Bounds on the charge gap of a C₁₄H₁₄ non-Kekulé diradical with one hexagon in the Hubbard model

The molecule is C₁₄H₁₄, with the SMILES [CH2]C(=C)C=C1C([CH2])=CC(=C)C=C1C=C. Its 14 carbons, numbered in that order, have one π orbital each, and the 14 bonds are 1–2–3, 4–5–6–7, 8–9–10, 11–12–13–14, 2–4, 5–12, 6–8 and 9–11. The Hamiltonian is H = −t Σ hᵢⱼ + U Σ nᵢ↑nᵢ↓, where hᵢⱼ = Σσ (c†ᵢσ cⱼσ + h.c.) hops along a bond. Here t = 1 and U = 6, so energies are in units of t.

E(N) is the lowest energy of this finite lattice model with N π electrons and any spin. We bound Δ = E(15) + E(13) − 2E(14), the model's ionization energy less its electron affinity.

Bounds are rounded outwards (lower ones down, upper ones up). Differences and percentages come from the printed numbers.

The Hückel levels are ±2.3582, ±1.8144, ±1.5546, ±1.4142, ±0.7881, ±0.3304 and 0 (twice), so 14 free electrons leave an open shell, with two in the two orbitals at 0. The graph is bipartite, so particle–hole symmetry gives E(15) = E(13) + 6.

energy | N = 13 | N = 14 | N = 15 | second difference
free electrons | −16.5198 | −16.5198 | −16.5198 | 0.0000
least interaction energy | 0 | 0 | 6 | 6
best determinant found (upper bounds) | −5.478 | −4.495 | 0.522 | 4.034
matrix-product state (upper bounds) | −7.166 | −5.649 | −1.166 | 2.966

To prove Δ > 0, lower bounds on E(13) and E(15) must add up to more than 2×(−5.649) = −11.298. For each N we minimize ⟨H⟩ over moments for which ⟨A†B⟩ is a positive semidefinite matrix and ⟨A†(Σnᵢ − N)⟩ = 0, averaging over the symmetry (1↔3), and verify the dual solution in interval arithmetic. For N = 13 and 15 every multiplet has a member with total Sᶻ = ½, so that is fixed too. Rung 0 draws A and B from 1, cᵢσ, nᵢ, nᵢ↑nᵢ↓, cᵢ↑cᵢ↓ and the spins Sᵢ, and each later rung adds a family, all together with adjoints, spin-rotated images and i ↔ j.

rung | added | most moments | seconds | E(13) ≥ | E(14) ≥ | E(15) ≥ | Δ ≥ | Δ ≤
0 | – | 1063 | 2.7 | −16.520 | −16.520 | −10.520 | −15.742 | 24.708
1 | nᵢ↓cᵢ↑ on the 14 atoms | 1535 | 4.0 | −9.121 | −7.203 | −3.121 | −0.944 | 6.074
2 | Sᶻᵢcⱼ↑ + S⁻ᵢcⱼ↓ on the 14 bonds | 3335 | 33 | −8.212 | −6.336 | −2.212 | 0.874 | 4.340

Rung 2 is the first to prove Δ > 0. By the last, 14 electrons are favoured over both 13 and 15 for every chemical potential between −5.649 + 8.212 = 2.563 and −2.212 + 5.649 = 3.437. The last brackets on the three energies are 1.046, 0.687 and 1.046 wide, which makes that on Δ 3.466 wide, or 117% of the trial states' |Δ|.

Rung 1 gives these bounds when it is told less about the sector.

rung 1 with | E(13) ≥ | E(14) ≥ | E(15) ≥ | Δ ≥ | Δ ≤
no condition on Sᶻ | −9.144 | −7.203 | −3.144 | −0.990 | 6.074
only ⟨Σnᵢ⟩ = N | −9.144 | −7.203 | −3.144 | −0.990 | 6.074

These are some of the last rung's uncertified moments, with the symmetry-averaged trial states' in brackets.

moment | N = 13 | N = 14 | N = 15
⟨n₁⟩ | 0.960 (0.977) | 1.000 (1.000) | 1.040 (1.023)
⟨n₂⟩ | 0.911 (0.943) | 1.000 (1.000) | 1.089 (1.057)
⟨n₄⟩ | 0.915 (0.877) | 1.000 (1.000) | 1.085 (1.123)
⟨n₅⟩ | 0.894 (0.835) | 1.000 (1.000) | 1.106 (1.165)
⟨n₆⟩ | 0.900 (0.911) | 1.000 (1.000) | 1.100 (1.089)
⟨n₇⟩ | 0.955 (0.957) | 1.000 (1.000) | 1.045 (1.042)
⟨n₈⟩ | 0.915 (0.944) | 1.000 (1.000) | 1.085 (1.056)
Σ⟨nᵢ↑nᵢ↓⟩ | 0.595 (0.655) | 0.779 (0.778) | 1.595 (1.655)

For other values of U rung 2 gives:

U | E(13) | E(14) | E(15) | Δ ≥ | trial Δ | Δ ≤
1 | [−14.043, −13.846] | [−13.695, −13.520] | [−13.043, −12.768] | −0.046 | 0.426 | 0.776
2 | [−12.192, −11.726] | [−11.449, −11.093] | [−10.192, −9.722] | −0.198 | 0.738 | 1.450
4 | [−9.713, −8.851] | [−8.299, −7.678] | [−5.713, −4.854] | −0.070 | 1.651 | 2.893
8 | [−7.234, −6.109] | [−5.058, −4.407] | [0.766, 1.892] | 2.346 | 4.597 | 5.899
16 | [−5.415, −4.297] | [−2.714, −2.297] | [10.585, 11.703] | 9.764 | 12.000 | 12.834